Onsager's bound for 72 ions in a round harmonic trap

72 classical point ions move in three dimensions: 12 of kind A (charge q = 3, stiffness s = 1), 30 of kind B (charge q = 2, stiffness s = 2) and 30 of kind C (charge q = 3, stiffness s = 8). A pair at distance r has the energy qq′/r, and the trap gives each particle qsρ²/2, where ρ is its distance from the centre. Enclose the lowest energy E₀.

Bounds are rounded outwards (lower ones down, upper ones up). Percentage gaps come from the printed bounds.

Onsager's idea is to smear each charge over a ball of radius a. By Newton's theorem that can only lower the repulsions, and it adds the self-energy 3q²/(5a). The result is a charged fluid, whose energy is convex in its density, so it can't lie below the fluid's equilibrium.

The fluid. A layer that encloses the charge y balances at ρ³ = y/s, and adds (3/2)(sy²)^(1/3) per unit charge, whose integral is 0.9(sy⁵)^(1/3). Stiffer kinds lie inside, with empty gaps between them.
kind | y | ρ | energy
C | 0 to 90 | 0 to 2.241 | 3253.4
B | 90 to 150 | 3.557 to 4.217 | 2752.3
A | 150 to 186 | 5.313 to 5.708 | 1643.4
The total is 7649.1.

Smearing also raises a particle's trap energy by (3/10)qsa². The two costs are least at a³ = q/s, when the ball has the fluid's density, and then total 0.9q²/a. The table uses the unrounded a.
kind | a | cost each | cost in all
A | 1.4422 | 5.61623 | 67.4
B | 1 | 3.6 | 108.0
C | 0.7211 | 11.23245 | 337.0
Subtracting 512.4 gives E₀ ≥ 7136.7.

The best of 300 numerical descents gives 7136.7 ≤ E₀ ≤ 7190.3. Its particles lie at these ρ:
kind | fluid | crystal | 2a | median distance to the nearest particle of any kind
A | 5.31–5.71 | 12 at 5.36 | 2.88 | 2.89
B | 3.56–4.22 | 30 at 3.88–3.89 | 2.00 | 2.29
C | 0.00–2.24 | 4 at 0.71–0.74, 26 at 1.69–1.81 | 1.44 | 1.16

Overlapping balls account for 1.9% of the gap (uncertified, from unrounded values): 93 CC pairs within 1.44, the closest at 1.12. The rest is the smeared crystal's energy above the fluid's. Relative to the correlation energy, 458.8, by which the crystal undercuts the 7649.1 of the fluid, the gap is 12%. Other shapes, each at its best size, do no better:
smearing | lower bound | gap
hollow spheres | 7111.1 | 17%
Gaussian clouds | 7119.3 | 15%
balls of one radius, 0.828 | 7108.0 | 18%

By the virial theorem the trap holds a third of E₀, so in any ground state its energy is between 2378.9 and 2396.8.